Bosons with three-body repulsion on the plaquette square lattice at filling 2

Each site of the infinite plaquette square lattice (disjoint 2×2 plaquettes, joined by link bonds) holds any number of bosons, n = b†b. A site has 2 plaquette bonds and 2 link bonds.
H = −Σ_plaquette K_ij − ¼ Σ_link K_ij + Σ u_i, with K_ij = b_i†b_j + h.c. and u = −¾n(n − 1) + n(n − 1)(n − 2).
Bound e, the lowest energy per site at mean density ⟨n⟩ = 2.

Bounds and percentage ranges are rounded outwards (lower ends down, upper ends up). Gaps and other percentages come from the printed numbers.

Anderson's bound writes H as a sum of overlapping cluster Hamiltonians h, each at least its lowest level. Single bonds need no chemical potential here. Each h conserves N = Σ n, so small N can be diagonalized (levels at or near the minimum are rounded down, to certified floors). For the tail of large N, h is bounded by a sum of one-site floors, since ±K_ij ≤ n_i + n_j.
A plaquette bond has h = −K₁₂ + 0.4(u₁ + u₂). On |2, 2⟩, |3, 1⟩, |4, 0⟩ (symmetrized) it is [−1.2, −2√3, 0; −2√3, 0.6, −2; 0, −2, 6]. For N = 0…6 the lowest levels are 0, −1, −2.322, −3.358, −4.0336, −3.833, −2.186. For whole n the floor is 0.4n³ − 1.5n² + 0.1n ≥ 5n − 18 on each end, so h ≥ 5N − 36, which is at least −1 from N = 7 on.
A link bond has 1/4 times the h of a plaquette bond.
So e ≥ −4.0336 − 1.0084 ≥ −5.042.

For the star of bonds around a site, let h be 0.59u + 0.04n at the centre, plus the mean of 0.35u + 0.22n − K over its 2 plaquette neighbours, plus the mean of 0.06u + 0.07n − 0.25K over its 2 link neighbours. For N = 0…13 the lowest levels are 0, −0.657, −1.677, −2.337, −2.867, −3.257, −3.512, −3.658, −3.765, −3.838, −3.8707, −3.845, −3.738, −3.527, and none is below −3.189 from there to N = 17. For whole n the floor is 0.59n³ − 2.2125n² + 0.4125n ≥ 0.7n − 4.845 on the centre, 0.175n³ − 0.65625n² + 0.09125n ≥ 0.7n − 3.0075 on each of 2 tips and 0.03n³ − 0.1125n² − 0.0075n ≥ 0.7n − 2.71 on each of 2 tips, so h ≥ 0.7N − 16.28, which is at least −3.68 from N = 18 on. The stars add up to H with u replaced by u + 0.33n, so e ≥ −0.66 − 3.8707 ≥ −4.531.

Trial states bound e from above. The best Gutzwiller product of one-site states that was found has probabilities P(0), P(1), … ≈ 0.033, 0.212, 0.498, 0.238, 0.019, <0.001, … with |⟨b⟩| = 1.28. From its unrounded amplitudes, on-site energy −0.0856 and hopping −4.0953 give e ≤ −4.180. Products of clusters of 2 sites, holding 1/2 of the plaquette bonds, give −4.241. Those of 4 sites, holding all the plaquette bonds, give −4.334.

In the table, a cluster's bonds first have equal weights within a class, each with its share of its ends. Then each u, n and bond gets its own weight. The chemical potential is optimized for every entry. Sectors up to the listed N are certified one by one, on symmetric states, which hold the lowest level by Perron–Frobenius. Gaps from the reweighted bounds to −4.334 are relative to T = 4.17, the size of the hopping energy in the cluster product.
clusters | sites | N ≤ | states in the largest sector | e ≥ (equal) | e ≥ (reweighted) | gap | seconds
bonds | 2, 2 | 24 | 13 | −5.042 | −5.042 | 17% | 0.2
4-rings | 4, 4, 4 | 14 | 176 | −4.633 | −4.606 | 6.5% | 0.5
stars | 5 | 18 | 2200 | −4.541 | −4.531 | 4.7% | 2
two 4-rings on one bond | 6, 6 | 21 | 32890 | −4.548 | −4.479 | 3.5% | 46

Once averaged over the lattice's symmetries, a state has the same ⟨n⟩, ⟨u⟩ and ⟨K⟩ throughout each class, and reweighting exploits that. The optimum of the equally weighted two 4-rings on one bond has these uncertified averages (leaving out a cluster whose bonds' best weights are nearly 0, where any missing share lies):
part | averages | its best share of the class's u or K
α: 2 sites of degree 3 | ⟨n⟩ = 1.99, ⟨u⟩ = −0.232 | 0.64
β: 2 sites of degree 2 | ⟨n⟩ = 2.01, ⟨u⟩ = −0.307 | 0.06
γ: 2 sites of degree 2 | ⟨n⟩ = 2.00, ⟨u⟩ = −0.241 | 0.29
1 plaquette bond α–α | ⟨K⟩ = 3.43 | 0.37
2 link bonds α–β | ⟨K⟩ = 2.96 | 0.97
2 plaquette bonds α–γ | ⟨K⟩ = 3.44 | 0.49
1 plaquette bond β–β | ⟨K⟩ = 3.61 | <0.01
1 plaquette bond γ–γ | ⟨K⟩ = 3.47 | 0.14
After reweighting, ⟨u⟩ = −0.213 on sites, ⟨K⟩ = 3.43 to 3.46 on plaquette bonds and ⟨K⟩ = 3.36 on link bonds. Leaving the weights of n, of u or of the bonds unoptimized gives −4.483, −4.538 or −4.547. With all weights free, also making equivalent sites agree on every P(n) up to n = 5 gives −4.477. Thus −4.477 ≤ e ≤ −4.334, and the Gutzwiller bound is too high by 3.6% to 7.2% of T.

With the hopping scaled by s, using reweighted stars:
s | e ≥ | Gutzwiller e ≤ | its largest |⟨b⟩|
1/4 | −1.746 | −1.568 | 0.83
1/2 | −2.508 | −2.269 | 1.17
3/4 | −3.481 | −3.184 | 1.24
5/4 | −5.622 | −5.225 | 1.30
3/2 | −6.741 | −6.301 | 1.32
2 | −9.031 | −8.519 | 1.34
As e is concave in s, the true hopping energy at s = 1 is at least (−9.031 + 4.334)/1 = −4.697 and at most (−4.334 + 2.508)/0.5 = −3.652.